Ising model on the lattice of corner-sharing octahedra, with J₁, J₂, J₂′, J₃ and J₄

The infinite lattice of corner-sharing octahedra consists of the integer points (x, y, z) with exactly one odd coordinate, with metric R² = x² + y² + z². Each site has a spin σ = ±1, and H = Σ J σᵢσⱼ, counting each pair once, with couplings labelled by symmetry class.

class | R² | example | pairs per site
1 | 2 | (1,0,0) to (0,1,0) | 4
2 | 4 | (0,1,0) to (2,1,0), ends share 2 class-1 neighbours | 2
2′ | 4 | (−1,0,0) to (1,0,0), ends share 4 class-1 neighbours | 1
3 | 6 | (2,1,0) to (0,0,1) | 8
4 | 8 | (−1,0,0) to (1,2,0), a site at its midpoint | 4

Bound the ground-state energy per site, E₀, for (J₁, J₂, J₂′, J₃, J₄) = (−12, 10, −7, 7, −6), (3, −2, 1, 1, 2), (−12, −1, 5, 1, 4), (3, 1, 1, −1, 1) and (−3, 2, 2, 2, 1).

With spatial averages C = ⟨σᵢσⱼ⟩, the energy per site is E = 4J₁C₁ + 2J₂C₂ + J₂′C₂′ + 8J₃C₃ + 4J₄C₄. An inequality that holds in every state of a small cluster can be averaged over all the cluster's symmetry images. That makes it a linear constraint on these moments in any configuration, periodic or not. Below, a, b, c, … are the values on a cluster's sites, in order, and brackets give the classes of their pairs. Each step adds a constraint that the last optimum violates, and minimizes E again. The steps were picked from a wider search, with the final certificate known.

For (−12, 10, −7, 7, −6), E = −48C₁ + 20C₂ − 7C₂′ + 56C₃ − 24C₄. Term by term, E ≥ −155 at the moments (C₁, C₂, C₂′, C₃, C₄) = (1, −1, 1, −1, 1).
On the triangle a (1,0,0), b (2,1,0), c (0,0,1) [ab, ac in class 1; bc in 3], ⟨(b+c−a)²⟩ = 3 − 4C₁ + 2C₃ ≥ 1, as the sum is odd, so L₁ = 1 − 2C₁ + C₃ ≥ 0. It was −2 at the last optimum; now linear programming gives E ≥ −107 at (0, −1, 1, −1, 1).
On the right triangle a (−1,0,0), b (1,2,0), c (0,0,1) [ac in 1; bc in 3; ab in 4], (b+c−a)² ≥ 1 gives L₂ = 1 − C₁ + C₃ − C₄ ≥ 0. It was −1; now E ≥ −83 at (0, −1, 1, −1, 0).
On (1,2,0), (0,0,1), (2,1,2) [all pairs in class 3], (a+b+c)² ≥ 1 gives L₃ = 1 + 3C₃ ≥ 0. It was −2; now E ≥ −209/3 at (1/3, −1, 1, −1/3, 1/3).
On (−1,0,0), (1,0,0), (1,2,0) [bc in 2; ab in 2′; ac in 4], (b+c−a)² ≥ 1 gives L₄ = 1 + C₂ − C₂′ − C₄ ≥ 0. It was −4/3; now E ≥ −181/3 at (1/3, −1, −1/3, −1/3, 1/3).
On (1,0,0), (0,1,0), (2,1,0) [ab, ac in 1; bc in 2], (b+c−a)² ≥ 1 gives L₅ = 1 − 2C₁ + C₂ ≥ 0. It was −2/3; now E ≥ −155/3 at (1/3, −1/3, 1/3, −1/3, 1/3).
The certificate is E + 155/3 = (5/2)L₁ + 17L₂ + (73/6)L₃ + 7L₄ + 13L₅, in which no term is negative. From above, a search of periodic cells suggests σ = −1 only at (1,0,0), (0,1,0), (0,0,1), (1,0,2), (0,3,2), (0,0,3), with periods (2,0,2), (2,0,−2), (0,4,0) (12-site cell). Per cell 16 of 48, 16 of 24, 4 of 12, 64 of 96 and 16 of 48 pairs are antiparallel, which matches the optimum, so E₀ = −155/3.
Relative to the ordering energy (a uniformly random configuration’s energy minus this one’s), 155/3, the gap went 200%, 107%, 61%, 35%, 17%, 0, and dropping one constraint reopens it to 2.2% (L₁), 22% (L₂), 47% (L₃), 19% (L₄) or 17% (L₅). For general couplings the multipliers are (4J₄ − 4J₁ − 4J₂ − 3J₂′)/2 on L₁, J₂′ − 4J₄ on L₂, (4J₁ + 4J₂ + J₂′ + 16J₃ + 4J₄)/6 on L₃, −J₂′ on L₄ and 2J₂ + J₂′ on L₅. Varying J₂ alone, the proof holds for 7/2 ≤ J₂ ≤ 45/4.

For (3, −2, 1, 1, 2), E = 12C₁ − 4C₂ + C₂′ + 8C₃ + 8C₄. With L₁ to L₅, E ≥ −83/3 at (−1, 1, −1, −1/3, −1).
On (0,−1,0), (1,0,0), (2,1,0) [ab, bc in 1; ac in 4], (a+b+c)² ≥ 1 gives L₆ = 1 + 2C₁ + C₄ ≥ 0. It was −2; now E ≥ −47/3 at (0, 1, −1, −1/3, −1).
On (0,1,0), (2,1,0), (0,0,1) [ac in 1; ab in 2; bc in 3], (b+c−a)² ≥ 1 gives L₇ = 1 − C₁ − C₂ + C₃ ≥ 0. It was −1/3; now E ≥ −43/3 at (−1/3, 1, −1, −1/3, −1/3).
On (−1,0,0), (1,0,0), (0,2,1) [ab in 2′; ac, bc in 3], (a+b+c)² ≥ 1 gives L₈ = 1 + C₂′ + 2C₃ ≥ 0. It was −2/3; now E ≥ −41/3 at (−1/3, 1, −1/3, −1/3, −1/3).
On a (0,0,−1), b (0,−1,0), c (1,0,0), d (2,1,0), e (2,0,1) [ab, ac, bc, cd, ce, de in 1; ad, be in 3; ae, bd in 4], ⟨(a+b+c+d+e)²⟩ = 5 + 12C₁ + 4C₃ + 4C₄ ≥ 1, so L₉ = 1 + 3C₁ + C₃ + C₄ ≥ 0. It was −2/3; now E ≥ −13 at (0, 1, −1, 0, −1).
The certificate is E + 13 = (3/2)L₇ + L₈ + (9/2)L₉ + (5/2)(1 − C₂) + (7/2)(1 + C₄). Take σ = −1 only at (1,0,0), (0,1,0), (2,1,0), (1,2,0), (0,0,1), (2,0,1), (0,2,1), (2,2,1), (1,0,2), (0,1,2), (2,1,2), (1,2,2), with periods (4,0,0), (0,4,0), (0,0,4) (24-site cell). Per cell 48 of 96, 0 of 48, 24 of 24, 96 of 192 and 96 of 96 pairs are antiparallel, which matches the optimum, so E₀ = −13.
Relative to the ordering energy, 13, the gap went 113%, 21%, 10%, 5.1%, 0, and dropping one constraint reopens it to 5.1% (L₇) or 5.1% (L₉). Dropping just L₈ costs nothing. As C₁ = −(1/4)L₇ + (1/4)L₉ + (1/4)(1 − C₂) − (1/4)(1 + C₄), any configuration within ε of E₀ has −(1/6)ε ≤ C₁ ≤ (1/10)ε.

For (−12, −1, 5, 1, 4), E = −48C₁ − 2C₂ + 5C₂′ + 8C₃ + 16C₄. With L₁ to L₉, E ≥ −63 at (1, 1, −1, 1, −1).
On the sites of L₆, (a−b+c)² ≥ 1 gives L₁₀ = 1 − 2C₁ + C₄ ≥ 0. It was −2; now E ≥ −31 at (1, 1, −1, 1, 1).
On (−1,0,0), (1,0,0), (0,1,0) [ac, bc in 1; ab in 2′], (a+b−c)² ≥ 1 gives L₁₁ = 1 − 2C₁ + C₂′ ≥ 0. It was −2; now E ≥ −79/3 at (1/3, 1/3, −1/3, −1/3, −1/3).
On a (0,−1,0), b (1,0,0), c (0,1,0), d (0,0,1), e (2,0,1) [ab, ad, bc, bd, be, cd in 1; de in 2; ac in 2′; ae, ce in 3], ⟨(a−b+c−d+e)²⟩ = 5 − 8C₁ − 2C₂ + 2C₂′ + 4C₃ ≥ 1, so L₁₂ = 2 − 4C₁ − C₂ + C₂′ + 2C₃ ≥ 0. It was −2/3; now E ≥ −25 at (1/3, −1/3, −1/3, −1/3, −1/3).
On the centred square a (0,−1,0), b (2,−1,0), c (1,0,0), d (0,1,0), e (2,1,0) [ac, bc, cd, ce in 1; ab, de in 2; ad, be in 2′; ae, bd in 4], ⟨(a+b−c+d+e)²⟩ = 5 − 8C₁ + 4C₂ + 4C₂′ + 4C₄ ≥ 1, so L₁₃ = 1 − 2C₁ + C₂ + C₂′ + C₄ ≥ 0. It was −2/3; now E ≥ −24 at (1/2, 0, 0, 0, 0).
The certificate is E + 24 = L₁ + (29/2)L₁₀ + (7/2)L₁₂ + (3/2)L₁₃. Take σ = −1 only where x + y − z ≡ 1, 3 mod 8 (12-site cell). Per cell 12 of 48, 12 of 24, 6 of 12, 48 of 96 and 24 of 48 pairs are antiparallel, which matches the optimum, so E₀ = −24.
Relative to the ordering energy, 24, the gap went 163%, 29%, 9.7%, 4.2%, 0, and dropping one constraint reopens it to 0.69% (L₁), 121% (L₁₀), 9.7% (L₁₂) or 4.2% (L₁₃). The simpler choice of σ = −1 only where z ≡ 0, 1 mod 4 (6-site cell) has moments (1/3, 1/3, 1/3, −1/3, −1/3), so the certificate's nonzero term is L₁₃ = 2/3, and it lies (3/2)·(2/3) = 1 above the lower bound.

For (3, 1, 1, −1, 1), E = 12C₁ + 2C₂ + C₂′ − 8C₃ + 4C₄. With L₁ to L₁₃, E ≥ −19 at (−1, −1, −1, 1, 1).
On (1,0,0), (0,1,0), (0,0,1) [all pairs in class 1], (a+b+c)² ≥ 1 gives L₁₄ = 1 + 3C₁ ≥ 0. It was −2; now E ≥ −47/3 at (−1/3, −1, −1/3, 1, −1/3).
On (0,−1,0), (2,1,0), (1,0,2) [ac, bc in 3; ab in 4], (a+b−c)² ≥ 1 gives L₁₅ = 1 − 2C₃ + C₄ ≥ 0. It was −4/3; now E ≥ −11 at (−1/3, −1, −1, 1, 1).
On the sites of L₅, (a+b+c)² ≥ 1 gives L₁₆ = 1 + 2C₁ + C₂ ≥ 0. It was −2/3; now E ≥ −29/3 at (−1/3, −1/3, −1, 1, 1).
On (2,1,0), (1,2,0), (0,0,1) [ab in 1; ac, bc in 3], (a+b−c)² ≥ 1 gives L₁₇ = 1 + C₁ − 2C₃ ≥ 0. It was −4/3, but (−1/3, −1/3, −1, 1/3, −1/3) still reaches −29/3.
On the sites of L₄, (a+b+c)² ≥ 1 gives L₁₈ = 1 + C₂ + C₂′ + C₄ ≥ 0. It was −2/3; now E ≥ −9 at (−1/3, −1/3, −1/3, 1/3, −1/3).
On a (0,−1,0), b (2,−1,0), c (0,1,0), d (2,1,0), e (1,0,2) [ab, cd in 2; ac, bd in 2′; ae, be, ce, de in 3; ad, bc in 4], ⟨(a+b+c+d−e)²⟩ = 5 + 4C₂ + 4C₂′ − 8C₃ + 4C₄ ≥ 1, so L₁₉ = 1 + C₂ + C₂′ − 2C₃ + C₄ ≥ 0. It was −2/3; now E ≥ −25/3 at (−1/3, −1/3, 1/3, 1/3, −1/3).
On a (0,0,−1), b (0,−1,0), c (2,−1,0), d (1,0,0), e (0,1,0), f (2,1,0), g (0,0,1), k (2,0,1) [ab, ad, ae, bd, bg, cd, ck, de, df, dg, dk, eg, fk in 1; bc, ef, gk in 2; ag, be, cf in 2′; ac, af, bk, cg, ek, fg in 3; ak, bf, ce in 4], ⟨(a+b+c+2d+e+f+g+k)²⟩ = 11 + 40C₁ + 6C₂ + 6C₂′ + 12C₃ + 6C₄ ≥ 1, so L₂₀ = 5 + 20C₁ + 3C₂ + 3C₂′ + 6C₃ + 3C₄ ≥ 0. It was −2/3; now E ≥ −73/9 at (−1/3, −1/3, 5/9, 1/3, −1/3).
On a (0,0,−1), b (2,0,−1), c (0,−1,0), d (2,−1,0), e (1,0,0), f (0,1,0), g (2,1,0), k (0,0,1), l (2,0,1) [ac, ae, af, bd, be, bg, ce, ck, de, dl, ef, eg, ek, el, fk, gl in 1; ab, cd, fg, kl in 2; ak, bl, cf, dg in 2′; ad, ag, bc, bf, cl, dk, fl, gk in 3; al, bk, cg, df in 4], ⟨(a+b+c+d+3e+f+g+k+l)²⟩ = 17 + 64C₁ + 8C₂ + 8C₂′ + 16C₃ + 8C₄ ≥ 1, so L₂₁ = 2 + 8C₁ + C₂ + C₂′ + 2C₃ + C₄ ≥ 0. It was −1/9; now E ≥ −8 at (−1/3, −1/3, 2/3, 1/3, −1/3).
The certificate is E + 8 = 3L₁₅ + L₁₆ + 2L₁₇ + L₂₁. Take σ = −1 only at (1,0,−2), (0,1,−2), (0,1,0), (1,2,0), (0,3,0), (0,0,1), (2,0,1), (2,1,2), (1,2,2), (0,0,3), (0,2,3), (1,0,4), with periods (4,0,0), (0,4,0), (2,2,4) (24-site cell). Per cell 64 of 96, 32 of 48, 4 of 24, 64 of 192 and 64 of 96 pairs are antiparallel, which matches the optimum, so E₀ = −8.
Relative to the ordering energy, 8, the gap went 138%, 96%, 38%, 21%, 21%, 13%, 4.2%, 1.4%, 0, and dropping one constraint reopens it to 3.8% (L₁₅), 3.1% (L₁₆), 4.2% (L₁₇) or 1.4% (L₂₁). The simpler choice of σ = −1 only at (0,1,0), (1,2,0), (0,3,0), (0,0,1), (1,2,2), (0,0,3), with periods (2,0,2), (2,0,−2), (0,4,0) (12-site cell) has moments (−1/3, −1/3, 1, 1/3, −1/3), so the certificate's nonzero term is L₂₁ = 1/3, and it lies 1/3 above the lower bound.

For (−3, 2, 2, 2, 1), E = −12C₁ + 4C₂ + 2C₂′ + 16C₃ + 4C₄. With L₁ to L₂₁, E ≥ −34/3 at (1/3, −1/3, 1/3, −1/3, −1/3).
On the sites of L₂₀, ⟨(a+b+c−2d+e+f+g+k)²⟩ = 11 − 16C₁ + 6C₂ + 6C₂′ + 12C₃ + 6C₄ ≥ 1, so L₂₂ = 5 − 8C₁ + 3C₂ + 3C₂′ + 6C₃ + 3C₄ ≥ 0. It was −2/3; now E ≥ −506/45 at (1/15, −13/15, 41/45, −1/3, −13/15).
On the sites of L₁₅, (a+b+c)² ≥ 1 gives L₂₃ = 1 + 2C₃ + C₄ ≥ 0. It was −8/15; now E ≥ −98/9 at (1/3, −1/3, 5/9, −1/3, −1/3).
On the sites of L₂₁, ⟨(a+b+c+d−3e+f+g+k+l)²⟩ = 17 − 32C₁ + 8C₂ + 8C₂′ + 16C₃ + 8C₄ ≥ 1, so L₂₄ = 2 − 4C₁ + C₂ + C₂′ + 2C₃ + C₄ ≥ 0. It was −1/9; now E ≥ −32/3 at (1/3, −1/3, 2/3, −1/3, −1/3).
The certificate is E + 32/3 = (8/3)L₃ + 2L₅ + 2L₂₃ + 2L₂₄. Take σ = −1 only at (1,0,−2), (0,0,−1), (1,0,0), (3,0,0), (0,1,0), (0,3,0), (0,0,1), (0,2,1), (0,1,2), (1,2,2), (0,3,2), (0,2,3), with periods (4,0,0), (0,4,0), (2,2,4) (24-site cell). Per cell 32 of 96, 32 of 48, 4 of 24, 128 of 192 and 64 of 96 pairs are antiparallel, which matches the optimum, so E₀ = −32/3.
Relative to the ordering energy, 32/3, the gap went 6.3%, 5.4%, 2.1%, 0, and dropping one constraint reopens it to 16% (L₃), 3.1% (L₅), 5.4% (L₂₃) or 2.1% (L₂₄). For general couplings the multipliers are (8J₃ − 4J₁ − 4J₂ − 2J₂′ − 8J₄)/3 on L₃, 2J₂ − J₂′ on L₅, −2J₁ − 2J₂ − J₂′ on L₁₀, 2J₁ + 2J₂ + 4J₄ on L₂₃ and J₂′ on L₂₄. Varying J₂′ alone, the proof holds for 0 ≤ J₂′ ≤ 2. Below 0 the structure is beaten by σ = −1 only at (1,0,0), (0,1,0), (0,3,0), (0,0,1), (1,0,2), (0,0,3), with periods (2,0,2), (2,0,−2), (0,4,0) (12-site cell), with moments (1/3, −1/3, 1, −1/3, −1/3).

The searches whose results were kept took 0.1 s, with candidate clusters and inequalities already listed.